Exactly solvable pieces for the spin-1/2 Heisenberg model on the doubled face-centred cubic lattice, J = (1/3, 1)

Spins 1/2 sit on the infinite doubled face-centred cubic lattice (two copies, or layers, joined site by site). Its 3D cell has two sites (A1, A2), and A1(1,0,0) is A1 shifted by (1,0,0) cells. Each cell's 13 bonds form two symmetry classes:
class 1, J₁ = 1/3: A1–A1(1,0,0), A1–A1(0,1,0), A1–A1(0,0,1), A1–A1(1,−1,0), A1–A1(1,0,1), A1–A1(0,1,1), A2–A2(1,0,0), A2–A2(0,1,0), A2–A2(0,0,1), A2–A2(1,−1,0), A2–A2(1,0,1), A2–A2(0,1,1) (in a layer, making separate nets)
class 2, J₂ = 1: A1–A2 (rungs, making dimers)
H = Σ J Sᵢ·Sⱼ counts each bond once, with ħ = 1. Bound the ground-state energy per site, e.

Decimal bounds are rounded outwards (lower ones down, upper ones up). Gaps and percentages come from the printed numbers.

Let cₖ be the mean of ⟨S·S⟩ over class k. The classes have 6 and 1/2 bonds per site, so e = 2c₁ + (1/2)c₂. An operator inequality on a small piece, averaged over its symmetry copies, constrains c₁ and c₂ in any state. Minimizing e under such constraints gives a lower bound. A piece's sites are numbered as listed, and a sum of spins shares its letter with its quantum number.

Single bonds allow −3/4 ≤ c₁, c₂ ≤ 1/4, so e ≥ −15/8, with the optimum c = (−3/4, −3/4).

Stars.
(a) On the three-arm star {A1, A2, A1(1,0,0), A1(−1,0,0)}, K = S₂+S₃+S₄ and T = S₁+K give S₁·K = (1/2)T(T+1) − (1/2)K(K+1) − 3/8, with minimum −5/4 at (K, T) = (3/2, 1) (next −3/4 at (1/2, 0), then 1/4 at (1/2, 1)). Its bonds 1–3, 1–4 (class 1) and 1–2 (class 2) give 2c₁ + c₂ ≥ −5/4, which the last optimum's −9/4 violates.
(b) On the 13-arm star {A1, A2, A1(1,0,0), A1(−1,0,0), A1(0,1,0), A1(0,−1,0), A1(0,0,1), A1(0,0,−1), A1(1,−1,0), A1(−1,1,0), A1(1,0,1), A1(−1,0,−1), A1(0,1,1), A1(0,−1,−1)}, K = S₂+…+S₁₄ and T = S₁+K give S₁·K = (1/2)T(T+1) − (1/2)K(K+1) − 3/8, with minimum −15/4 at (K, T) = (13/2, 6) (next −13/4 at (11/2, 5), then −11/4 at (9/2, 4)). Its twelve class-1 and one class-2 bonds give 12c₁ + c₂ ≥ −15/4, which the last optimum's −39/4 violates.
By (a) and (b), e = (2/5)(2c₁ + c₂) + (1/10)(12c₁ + c₂) ≥ −1/2 − 3/8 = −7/8, now at c = (−1/4, −3/4).

Simplices.
(c) On the triangle {A1, A1(1,0,0), A1(0,0,−1)}, T = S₁+S₂+S₃ gives S₁·S₂ + S₁·S₃ + S₂·S₃ = (1/2)T(T+1) − 9/8, with minimum −3/4 at T = 1/2 (next 3/4 at 3/2). Its three bonds of class 1 give 3c₁ ≥ −3/4, which the last optimum's −3/4 just meets.
They gain nothing, as c = (−1/4, −3/4) still satisfies the one inequality kept for these pieces.

Complete multipartite pieces gain nothing, as c = (−1/4, −3/4) still satisfies both inequalities kept for these pieces: 2c₁ + 2c₂ ≥ −2, from equal weights on the square {A1, A2(1,0,0), A2, A1(1,0,0)} (opposite corners first); and 8c₁ ≥ −2, from equal weights on the square pyramid {A1(1,0,0), A1, A1(1,1,1), A1(0,1,0), A1(1,0,1)}.

Pieces with weighted inner bonds.
(d) On the tailed triangle {A1, A2, A1(1,0,0), A1(0,1,0)}, K = S₃+S₄, L = S₂+K and T = S₁+L give 2S₁·L + S₃·S₄ = T(T+1) − L(L+1) + (1/2)K(K+1) − 3/2, with minimum −9/4 at (K, L, T) = (0, 1/2, 0) and (1, 3/2, 1) (next −5/4 at (1, 1/2, 0)). Its bonds 1–3, 1–4, 3–4 (class 1) and 1–2 (class 2), counted with their weights, give 5c₁ + 2c₂ ≥ −9/4, which the last optimum's −11/4 violates.
(e) On the 6-site piece {A1, A1(1,0,0), A1(0,1,0), A1(0,0,−1), A1(1,−1,0), A1(1,0,1)}, K = S₁+S₂, L = S₃+S₄+S₅+S₆ and T = K+L give K·L + 3S₁·S₂ = (1/2)T(T+1) − (1/2)L(L+1) + K(K+1) − 9/4, with minimum −9/4 at (K, L, T) = (0, 0, 0), (0, 1, 1), (0, 2, 2) and (1, 2, 1) (next −5/4 at (1, 1, 0)). Its nine bonds of class 1, counted with their weights, give 11c₁ ≥ −9/4, which the last optimum's −11/4 violates.
By (d) and (e), e = (1/4)(5c₁ + 2c₂) + (3/44)(11c₁) ≥ −9/16 − 27/176 = −63/88, now at c = (−9/44, −27/44).

Trial states give upper bounds.
Put A2 down and A1 up, reversing with each step along the second or third axis. Then 8 of 12 and 1 of 1 bonds are antiparallel, so c = (−1/12, −1/4) and e ≤ −7/24 < −0.2916.
On each antiparallel bond of class 2, with i up and j down, now apply exp(−2iθ SˣᵢSʸⱼ), and write s = sin θ, u = cos θ. These gates commute, and a partner of spin S shortens a site's mean spin by u^(2S). Summing 2S over a site's partners gives m = 1. With g = uᵐ⁻¹, a gated bond's ⟨S·S⟩ is multiplied by gᵢgⱼ + s(gᵢ + gⱼ), and any other's by u^(2S) for each partner that its ends don't share:
  c₁ = −(1/12)u²
  c₂ = −1/4 − (1/2)s
At s = 0.75, c ≈ (−7/192, −0.625) and e ≤ −0.3854.
Or isolate the bond {A1, A2}, repeated in every cell. Rotation-averaged ground states make all other bonds vanish. So e ≤ (−3/4)/2 = −3/8 = −0.375.

Each row keeps the pieces above it, except in the last column. Gaps run from the exact fractions above to the −0.3854 of the gated state, relative to its magnitude.
pieces added | inequalities kept for these pieces (the strongest for each left side) | e ≥ | gap | e ≥ from these and single bonds
single bonds | 4 | −1.8750 | 387% | −1.8750
stars | 4 | −0.8750 | 127% | −0.8750
simplices | 1 | −0.8750 | 127% | −0.8750
complete multipartite pieces | 2 | −0.8750 | 127% | −0.8750
pieces with weighted inner bonds | 4 | −0.7160 | 86% | −0.7160
The last column also rests on:
  for simplices, e = (1/2)c₂ + (2/3)(3c₁) ≥ −3/8 − 1/2 = −7/8
  for complete multipartite pieces, e = (1/4)(2c₁ + 2c₂) + (3/16)(8c₁) ≥ −1/2 − 3/8 = −7/8
Of the inequalities kept in all rows together, four aren't printed above, as no bound in the table needs them.

So −0.7160 ≤ e ≤ −0.3854. The gated state leaves slack 0.8177 in (d) and 1.8490 in (e). Multiplied by 1/4 and 3/44, that is 62% and 38% of the gap of 0.3306. With e ≤ −0.3854, single bonds and the lettered inequalities force −0.205 ≤ c₁ ≤ −0.005; c₂ ≤ 0.048.

Varying J₁ alone needs no new inequality. The bound is then a broken line:
J₁ | optimal c | e ≥
0 to 5/24 | (−3/20, −3/4) | −3/8 − (9/10)J₁
5/24 to 2 | (−9/44, −27/44) | −27/88 − (27/22)J₁